Building the Kantorovich potential of four electrons on 10 sites of a square lattice

A finite lattice model has four electrons, at most one per site. The sites are A (1,0), B (2,0), C (0,1), D (1,1), E (2,1), F (0,2), G (1,2), H (2,2), J (1,3), K (2,3):

    A B
  C D E
  F G H
    J K

The Coulomb pair energy 60/r is rounded to w = 60, 42, 30, 27, 21, 20, 19 at squared distances r² = 1, 2, 4, 5, 8, 9, 10. The mean occupations are ρ = A 0.3, B 0.4, C 0.6, D 0.6, E 0.4, F 0.5, G 0.4, H 0.4, J 0.2, K 0.2. A plan is a mixture of configurations (lists of occupied sites) with these means, and V is the least mean repulsion of any plan. No quantum state with these occupations has less.

The pair energies are
   B  C  D  E  F  G  H  J  K
A 60 42 60 42 27 30 27 20 19
B    27 42 60 21 27 30 19 20
C       60 30 60 42 27 27 21
D          60 42 60 42 30 27
E             27 42 60 27 30
F                60 30 42 27
G                   60 60 42
H                      42 60
J                         60

Given any potential u on the sites, call a configuration's repulsion minus its sum of u its net energy. If c is the lowest of the 210 net energies, averaging gives V ≥ c + Σ u_i ρ_i. Start from the Hartree potential Σ_{j≠i} w_ij ρ_j, rounded: u = A 146, B 125, C 139, D 168, E 156, F 138, G 172, H 145, J 132, K 121. The lowest is AEGK, with c = 205 − 146 − 156 − 172 − 121 = −390, so V ≥ −390 + 586.8 = 196.8.

If every lowest configuration has at most k electrons in a set S, but ρ(S) > k, raising u on S by δ gains δ(ρ(S) − k), until a fuller configuration ties. Each step scans many sets for an S with a large gain. It lists the configurations that are lowest, then one that ties with them soonest and its present net energy. A site written twice counts double, and is raised by 2δ.
1. S = D has ρ = 0.6 but gets none from AEGK. BDFK has 1 there, at 179 − 125 − 168 − 138 − 121 = −373, so δ = 17. Now u = (146, 125, 139, 185, 156, 138, 172, 145, 132, 121), c = −390, V ≥ 207.
2. S = CFGH has ρ = 1.9 but gets 1 from AEGK, BDFK. ADFH has 2 there, at 228 − 146 − 185 − 138 − 145 = −386, so δ = 4. Now u = (146, 125, 143, 185, 156, 142, 176, 149, 132, 121), c = −394, V ≥ 210.6.
3. S = CF has ρ = 1.1 but gets at most 1 from ADFH, AEGK, BDFH, BDFK. ACFH has 2 there, at 213 − 146 − 143 − 142 − 149 = −367, so δ = 27. Now u = (146, 125, 170, 185, 156, 169, 176, 149, 132, 121), c = −421, V ≥ 213.3.
4. S = CDJ has ρ = 1.4 but gets 1 from ACFH, ADFH, BDFH, BDFK, CEFK. ACEJ has 2 there, at 188 − 146 − 170 − 156 − 132 = −416, so δ = 5. Now u = (146, 125, 175, 190, 156, 169, 176, 149, 137, 121), c = −426, V ≥ 215.3.
5. S = CDG has ρ = 1.6 but gets 1 from ACEJ, ACFH, ADFH, BDFH, BDFK, CEFK. ACEG has 2 there, at 228 − 146 − 175 − 156 − 176 = −425, so δ = 1. Now u = (146, 125, 176, 191, 156, 169, 177, 149, 137, 121), c = −427, V ≥ 215.9.
6. S = GHJK has ρ = 1.2 but gets 1 from ACEG, ACEJ, ACFH, ADFH, BDFH, BDFK, CEFK. CDHJ has 2 there, at 228 − 176 − 191 − 149 − 137 = −425, so δ = 2. Now u = (146, 125, 176, 191, 156, 169, 179, 151, 139, 123), c = −429, V ≥ 216.3.
7. S = CDFG has ρ = 2.1 but gets at most 2 from ACEG, ACEJ, ACFH, ADFH, BDFH, BDFK, CDHJ, CEFK. CDFH has 3 there, at 261 − 176 − 191 − 169 − 151 = −426, so δ = 3. Now u = (146, 125, 179, 194, 156, 172, 182, 151, 139, 123), c = −435, V ≥ 216.6.
8. S = FGJ has ρ = 1.1 but gets 1 from ACEG, ACFH, ADFH, BDFH, BDFK, CDFH, CDHJ, CEFK. BDFJ has 2 there, at 196 − 125 − 194 − 172 − 139 = −434, so δ = 1. Now u = (146, 125, 179, 194, 156, 173, 183, 151, 140, 123), c = −436, V ≥ 216.7.
9. S = BCDEFGGHJK has ρ = 4.1 but gets at most 4 from ACEG, ACFH, ADFH, BDFH, BDFJ, BDFK, CDFH, CDHJ, CEFK. CEGK has 5 there, at 207 − 179 − 156 − 183 − 123 = −434, so δ = 2. Now u = (146, 127, 181, 196, 158, 175, 187, 153, 142, 125), c = −444, V ≥ 216.9.

The lowest configurations can now be mixed into ρ, and such a plan attains the bound:
probability | configuration | repulsion | sum of u
0.3 | ACEG | 42 + 42 + 30 + 30 + 42 + 42 = 228 | 672
0.2 | BDFH | 42 + 21 + 30 + 42 + 42 + 30 = 207 | 651
0.1 | BDFJ | 42 + 21 + 19 + 42 + 30 + 42 = 196 | 640
0.1 | BDFK | 42 + 21 + 20 + 42 + 27 + 27 = 179 | 623
0.1 | CDFH | 60 + 60 + 27 + 42 + 42 + 30 = 261 | 705
0.1 | CDHJ | 60 + 27 + 27 + 42 + 30 + 42 = 228 | 672
0.1 | CEGK | 30 + 42 + 21 + 42 + 30 + 42 = 207 | 651
Hence V = 0.3·228 + 0.2·207 + 0.1·196 + 0.1·179 + 0.1·261 + 0.1·228 + 0.1·207 = 216.9, which is 76.47 below the mean field, Σ_{i<j} w_ij ρ_i ρ_j = 293.37. Relative to that 76.47, the gap was 26% initially, 8.2% after step 2, 1.3% after step 5, 0.39% after step 7 and 0.26% after step 8.

An error in the potential leaves the bound valid, at this price:
change | a lowest configuration | change in c | change in Σ u_i ρ_i | loss
u_C + 5 | ACEG | −5 | 3 | 2
u_C − 5 | BDFH | 0 | −3 | 3
u_F + 5 | BDFH | −5 | 2.5 | 2.5
u_F − 5 | ACEG | 0 | −2.5 | 2.5
u_E + 5 | ACEG | −5 | 2 | 3
u_E − 5 | BDFH | 0 | −2 | 2
u_H + 5 | BDFH | −5 | 2 | 3
u_H − 5 | ACEG | 0 | −2 | 2